An exciton moving across a magnetic field

An electron and a hole with mass ratio m_h/m_e = 1.5 have pseudomomentum K = 1 across a field B = 0.5, which puts their guiding centres K/B = 2 apart. In units with reduced mass and Coulomb coupling 1, their relative motion has H = ½(p + A)² + 0.03(x − 2)² + 0.03y² − 1/r, with A = (−0.05y, 0.05x, 0). Enclose E, the lowest level with even parity under z → −z, in the 3D continuum.

Bounds, including intermediate ones, are rounded outwards (lower ones down, upper ones up), and each ε up to which W ≥ 0 is proved is rounded down. Gaps and percentages come from the printed numbers.

Expanded, H = H₀ − 1/r with H₀ = ½p² + 0.03125ρ² − 0.12x + 0.05L_z + 0.12, where ρ² = x² + y². Its normal modes have Ω⁴ − 0.13Ω² + 0.0036 = 0, or Ω = 0.2 and 0.3, and motion along z is free. So its spectrum in the sector starts at E₀ = 0.25.

By the diamagnetic inequality, 0.475(p + A)² − 1/r ≥ −0.5/0.95. The rest of H is at least 0.0548, so E ≥ −0.4716. Giving 0.42p² to the attraction puts its level n = 1 at −0.5/0.84. Then H₀ − 0.42p² has Ω⁴ − 0.025Ω² + 5.625e-5 = 0, or Ω = 0.05 and 0.15; and a classical minimum of −0.0336, so it's at least 0.0664. Together, E ≥ −0.5289. From above, the trial function e^(−λr) with nℓ, m = 1s, 0 has ⟨H⟩ = 0.5λ² − λ + 0.12 + 0.0625/λ², and λ = 1.1 gives E ≤ −0.3233.

To prove E ≥ ε, show that H − ε has no negative eigenvalue. For a share t of the kinetic energy, write H − ε = [t(p² + λ²)/2 − 1/r] + W. The bracket is diagonal in the Sturmians, which are Coulomb functions with the common exponent λ and ⟨1/r⟩ = 1. Its entries are tλn − 1, with n = radial nodes + ℓ + 1, so only the first few are negative. If W ≥ 0, then W ≥ WP(PWP)⁻¹PW for any projector P (Aronszajn), and with P on a few Sturmians that leaves a finite matrix. For one function φ, with w = ⟨s, Wφ⟩ on each Sturmian s, the determinant changes sign, so that one negative eigenvalue is lifted, if ⟨φ, Wφ⟩ + Σw²/(tλn − 1) < 0. Sturmians left out of a table have w = 0.

Take t = 0.67, λ = 1.2 and ε = −0.3554. Then H₀ − 0.335p² has Ω⁴ − 0.04625Ω² + 3.28516e-4 = 0, or Ω = 0.093614 and 0.19361; and a classical minimum of −0.011090, so it's at least 0.13252. That is at least ε + tλ²/2 = 0.127, so W ≥ 0. For the single Sturmian φ with nℓ, m = 1s, 0, which L_z annihilates,
  Wφ = [0.396/r − 0.2446 + 0.03125ρ² − 0.12x]φ.
The table has each operator's element between s and φ at λ = 1. By scaling, w is their sum with the weights −0.2446/1.2 ≈ −0.203833, 0.03125/1.2³ ≈ 0.0180845 and −0.12/1.2² ≈ −0.0833333, plus 0.396 for s = φ.
s (nℓ, m) | overlap | ρ² | x | w | tλn − 1 | w²/(tλn − 1)
1s, 0 | 1 | 2 | 0 | 0.22834 | −0.196 | −0.26602
2s, 0 | −√2/2 | −3√2 | 0 | 0.067406 | 0.608 | 0.0074730
2p, 1 | 0 | 0 | −1 | 0.083333 | 0.608 | 0.011422
2p, −1 | 0 | 0 | 1 | −0.083333 | 0.608 | 0.011422
3s, 0 | 0 | 2√3 | 0 | 0.062647 | 1.412 | 0.0027795
3p, 1 | 0 | 0 | 1/2 | −0.041667 | 1.412 | 0.00123
3p, −1 | 0 | 0 | −1/2 | 0.041667 | 1.412 | 0.00123
3d, 0 | 0 | −√6 | 0 | −0.044298 | 1.412 | 0.00139
4s, 0 | 0 | −1 | 0 | −0.018085 | 2.216 | 1.48e-4
4d, 0 | 0 | 1 | 0 | 0.018085 | 2.216 | 1.48e-4
The last column and ⟨φ, Wφ⟩ = 0.22834 add up to −4.4e-4 < 0. That lifts the bracket's only negative entry, so E ≥ −0.3554.

A mixture φ = Σ c·s does better, at t = 0.75, λ = 1.1 and ε = −0.349. Then H₀ − 0.375p² has Ω⁴ − 0.03625Ω² + 1.7227e-4 = 0, or Ω = 0.075 and 0.175; and a classical minimum of −3/175, so it's at least 0.10785. That covers ε + tλ²/2 = 0.10475. With ⟨X⟩ for ⟨s, Xφ⟩ at λ = 1.1,
  w = ⟨s, Wφ⟩ = 0.275·n·c − 0.136⟨1⟩ + 0.03125⟨ρ²⟩ − 0.12⟨x⟩ + 0.05⟨L_z⟩.
s (nℓ, m) | c | ⟨1⟩ | ⟨ρ²⟩ | ⟨x⟩ | ⟨L_z⟩ | w | tλn − 1 | w²/(tλn − 1)
1s, 0 | 15 | 13.64 | 22.54 | 1.653 | 0 | 2.776 | −0.175 | −44.04
2s, 0 | 0 | −9.642 | −47.81 | −3.506 | 0 | 0.2380 | 0.65 | 0.087
2p, 1 | −1 | −1.8182 | −9.0158 | −12.397 | −1.8182 | 0.8123 | 0.65 | 1.015
2p, −1 | 1 | 1.8182 | 9.0158 | 12.397 | −1.8182 | −0.9941 | 0.65 | 1.520
3s, 0 | 0 | 0 | 39.04 | 2.863 | 0 | 0.8764 | 1.475 | 0.5207
3p, 1 | 0 | 0.9091 | 13.52 | 6.198 | 0.9091 | −0.3994 | 1.475 | 0.11
3p, −1 | 0 | −0.90909 | −13.524 | −6.1983 | 0.90909 | 0.4903 | 1.475 | 0.16
3d, 2 | 0 | 0 | 0 | 2.479 | 0 | −0.2975 | 1.475 | 0.060
3d, 0 | 0 | 0 | −27.605 | −2.0244 | 0 | −0.6197 | 1.475 | 0.26
3d, −2 | 0 | 0 | 0 | 2.479 | 0 | −0.2975 | 1.475 | 0.060
4s, 0 | 0 | 0 | −11.27 | −0.8264 | 0 | −0.2530 | 2.3 | 0.028
4p, 1 | 0 | 0 | −8.553 | 0 | 0 | −0.2673 | 2.3 | 0.031
4p, −1 | 0 | 0 | 8.553 | 0 | 0 | 0.2673 | 2.3 | 0.031
4d, 2 | 0 | 0 | 0 | −1.012 | 0 | 0.1214 | 2.3 | 0.0064
4d, 0 | 0 | 0 | 11.27 | 0.8264 | 0 | 0.2530 | 2.3 | 0.028
4d, −2 | 0 | 0 | 0 | −1.012 | 0 | 0.1214 | 2.3 | 0.0064
4f, 1 | 0 | 0 | 4.656 | 0 | 0 | 0.1455 | 2.3 | 0.0092
4f, −1 | 0 | 0 | −4.656 | 0 | 0 | −0.1455 | 2.3 | 0.0092
5p, 1 | 0 | 0 | 2.016 | 0 | 0 | 0.06300 | 3.125 | 0.0013
5p, −1 | 0 | 0 | −2.016 | 0 | 0 | −0.06300 | 3.125 | 0.0013
5f, 1 | 0 | 0 | −1.646 | 0 | 0 | −0.05144 | 3.125 | 8.5e-4
5f, −1 | 0 | 0 | 1.646 | 0 | 0 | 0.05144 | 3.125 | 8.5e-4
Here Σ cw = 39.83 and the last column sums to −40.09. Their total is negative, so E ≥ −0.349.

Now P takes all Sturmians with n ≤ N. The upper bound is Rayleigh–Ritz's in the same shells, with its own λ, and both are checked in interval arithmetic.
N | functions | λ | t | lower | upper | gap/binding | seconds, given λ
1 | 1 | 1.2 | 0.67 | −0.3551 | −0.323 | 0.054 | 0.02
2 | 4 | 1 | 0.83 | −0.3470 | −0.3426 | 0.0074 | 0.02
3 | 10 | 1.2 | 0.66 | −0.34587 | −0.34471 | 0.0019 | 0.02
5 | 35 | 1.5 | 0.46 | −0.345397 | −0.345354 | 7.2e-5 | 0.03
7 | 84 | 1.5 | 0.46 | −0.34537752 | −0.34537590 | 2.7e-6 | 0.05
10 | 220 | 1.5 | 0.46 | −0.345376648 | −0.345376625 | 3.9e-8 | 0.2
The binding energy obeys 0.595376625 ≤ E₀ − E ≤ 0.595376648, and relative gaps use its lower end. The earlier lower bounds fall short of the best upper one by 21% (diamagnetic inequality), 31% (shared kinetic energy), 1.7% (one-function projection) and 0.61% (mixture).

Perturbation theory from −1/2 adds 0.1825 at first order, and −0.01400 (ℓ = 0), −0.0324 (ℓ = 1) and −5/1536 (ℓ = 2) at second order. Its total, −0.3672, is below the best lower bound by 3.7% of the binding energy.

Keeping only the lowest angular momenta, at N = 5 and the same λ, with t searched afresh:
max ℓ | its weight in ψ at N = 10 (uncertified) | lower | upper
0 | 0.9671 | −0.357 | −0.325
1 | 0.0311 | −0.34601 | −0.3440
2 | 0.0015 | −0.345463 | −0.34515
3 | 2.1e-4 | −0.345399 | −0.345344

At N = 5 and λ = 1.5, a small t leaves more Sturmians with tλn < 1, and a large t makes W ≥ 0 fail sooner:
t | 1/(tλ) | W ≥ 0 is proved up to ε = | lower
0.05 | 13.3 | 0.1871 | none found
0.1 | 6.67 | 0.1241 | none found
0.3 | 2.22 | −0.1306 | −0.345441
0.46 | 1.45 | −0.3383 | −0.345397
0.7 | 0.952 | −0.6635 | −0.664

The best Ritz function's moments (uncertified), with the first trial's in brackets, are ⟨1/r⟩ ≈ 1.03 (1.10), ⟨x²⟩ ≈ 0.971 (0.826), ⟨y²⟩ ≈ 0.787 (0.826), ⟨z²⟩ ≈ 0.948 (0.826), ⟨x⟩ ≈ 0.322 (0) and ⟨L_z⟩ ≈ −0.00604 (0).

Other levels, bounded the same way:
sector | level | lower | upper | level − E ≥ | ≤
odd in z | 1 | 0.06199 | 0.06206 | 0.40736 | 0.40744

The sector's lowest level of H + gx is concave in g, and its slope is the mean ⟨x⟩. So the chords between lower bounds at ±g and E ≤ −0.345376625 enclose that mean.
g | lower at g | lower at −g | mean ≥ | ≤
0.04 | −0.335018767 | −0.361282668 | 0.25 | 0.40
0.004 | −0.344115772 | −0.346692035 | 0.315 | 0.329
0.0004 | −0.345248132 | −0.345505710 | 0.3212 | 0.3228
The exciton's velocity is dE/dK = 0.12·(2 − ⟨x⟩), so 0.20126 ≤ dE/dK ≤ 0.20146, against 0.24 without the field.